Cutting Thiele's hydrocarbon into fragments: lower bounds in the Hubbard model

The molecule is C₃₂H₂₄, with the SMILES C1=CC=C(C(C2=CC=CC=C2)=C2C=CC(=C(C3=CC=CC=C3)C3=CC=CC=C3)C=C2)C=C1. Its 32 carbons, numbered in that order, have one π orbital each, and the 36 bonds are 1–2–…–11, 12–13–…–22, 23–24–25–26–27–28, 29–30, 31–32, 1–32, 4–31, 5–12, 6–11, 12–30, 15–29, 16–23, 17–22 and 23–28. The Hamiltonian is H = −Σ tᵢⱼhᵢⱼ + U Σ nᵢ↑nᵢ↓, where hᵢⱼ = Σσ (c†ᵢσ cⱼσ + h.c.) hops along a bond. The hopping tᵢⱼ is 1.1 on 5–12, 13–14, 15–16 and 29–30, 0.9 on 4–5, 5–6, 12–13, 12–30, 14–15, 15–29, 16–17 and 16–23, and 1 on the other bonds, with U = 12.

We bound E₀, the lowest energy of this finite lattice model with 32 π electrons, using interacting pieces of at most six atoms.

Bounds are rounded outwards (lower ones down, upper ones up). Gaps and percentages come from the printed numbers.

From above, the best determinant found, which breaks spin symmetry with |n↑ − n↓| up to 0.97, gives −5.835 and a matrix-product state of bond dimension 300 gives E₀ ≤ −7.866, with a hopping energy of −15.4. For a lower bound, put xᵢ = nᵢ − 1 and qᵢ = xᵢ²/2. Since Σxᵢ = 0, the on-site terms equal 12Σqᵢ. If H is cut into pieces, E₀ is at least the sum of their lowest eigenvalues, each taken over all electron numbers N and spins S (Anderson's bound).

Start with the bonds. Each term is shared equally among those of the 36 pieces that contain it. Like pieces share a row.

piece | how many | N, S | energy ≥
−h₁₂ + 6(q₁ + q₂) | 16 | 2, 0 | −0.60556
−h₃₄ + 6q₃ + 4q₄ | 8 | 2, 0 | −0.70157
−0.9h₄₅ + 4(q₄ + q₅) | 4 | 2, 0 | −0.69073
−1.1h₅,₁₂ + 4(q₅ + q₁₂) | 2 | 2, 0 | −0.97322
−0.9h₁₂,₁₃ + 4q₁₂ + 6q₁₃ | 4 | 2, 0 | −0.58059
−1.1h₁₃,₁₄ + 6(q₁₃ + q₁₄) | 2 | 2, 0 | −0.72022

So E₀ ≥ −16×0.60556 − 8×0.70157 − 4×0.69073 − 2×0.97322 − 4×0.58059 − 2×0.72022 = −23.77368. The pieces' ground states disagree: ⟨q₁₂⟩ is 0.047 in {12, 13} but 0.082 in {5, 12} (the symmetry-averaged trial state has 0.023). Moving a little of a term to the piece where it contributes the higher energy raises the sum.

The next table tunes the shares, then adds a free-electron piece that spans the whole graph (its minimum is −Σ|one-electron levels|), and then lets overlapping pieces trade terms Sᵢ·Sⱼ, xᵢxⱼ and longer hops that cancel in the sum. A linking piece is a bond that those rings miss, with its neighbours if that makes at most six.

pieces | how many | atoms in each | equal | tuned | free piece | trades | gap/hopping energy | seconds
bonds | 36 | 2 | −23.774 | −23.522 | −23.311 | −23.311 | 100% | 1.0
stars (an atom and its neighbours) | 32 | 3–4 | −13.071 | −9.660 | −9.660 | −9.546 | 11% | 2.7
connected triples | 48 | 3 | −14.299 | −11.051 | −11.051 | −11.019 | 20% | 3.2
hexagons with linking pieces | 11 | 6 | −10.387 | −8.460 | −8.460 | −8.318 | 2.9% | 30
connected sets of four | 74 | 4 | −13.610 | −9.076 | −9.076 | −8.844 | 6.4% | 20
bonds with all their neighbours | 36 | 4–6 | −12.294 | −8.762 | −8.762 | −8.569 | 4.6% | 33

For the hexagons with linking pieces, the three steps remove 76%, 0% and 6% of the equal shares' gap.

Here is a whole certificate on the hexagons with linking pieces, with the shares from the column “tuned” rounded. Copies are images under the symmetries of H. A piece's slack is its mean in the symmetry-averaged trial state less its bound.

piece | copies | N, S | energy ≥ | slack
−(h₁₂ + h₁,₃₂ + h₂₃ + h₃₁,₃₂) − 0.5(h₃₄ + h₄,₃₁) + 12(q₁ + q₂ + q₃₂) + 11.3(q₃ + q₃₁) − 0.3q₄ | 4 | 6, 0 | −1.208 | 0.017
−0.5(h₃₄ + h₄,₃₁) − 0.6h₄₅ − 0.1h₅₆ − 0.2h₅,₁₂ + 0.7(q₃ + q₃₁) + 12.3q₄ + 3.7q₅ + 0.2q₁₂ | 4 | 6, 0 | −0.419 | 0.073
−0.2(h₄₅ + h₅₆) − 0.7h₅,₁₂ − 0.4(h₁₂,₁₃ + h₁₂,₃₀) + 4.6q₅ + 11q₁₂ + 0.4(q₁₃ + q₃₀) | 2 | tie, 5 to 7 electrons | −0.441 | 0.087
−0.5(h₁₂,₁₃ + h₁₂,₃₀ + h₁₄,₁₅ + h₁₅,₂₉) − 1.1(h₁₃,₁₄ + h₂₉,₃₀) + 0.6(q₁₂ + q₁₅) + 11.6(q₁₃ + q₁₄ + q₂₉ + q₃₀) | 1 | 6, 0 | −1.098 | 0.089

So E₀ ≥ −4×1.208 − 4×0.419 − 2×0.441 − 1.098 = −8.488. The slacks of all copies add up to 0.623, which is this certificate's gap up to rounding, and 47% of that lies in the piece on {3, 4, 5, 6, 12, 31} and its images. The best entry in the table of all the cuts gives −8.318 ≤ E₀ ≤ −7.866.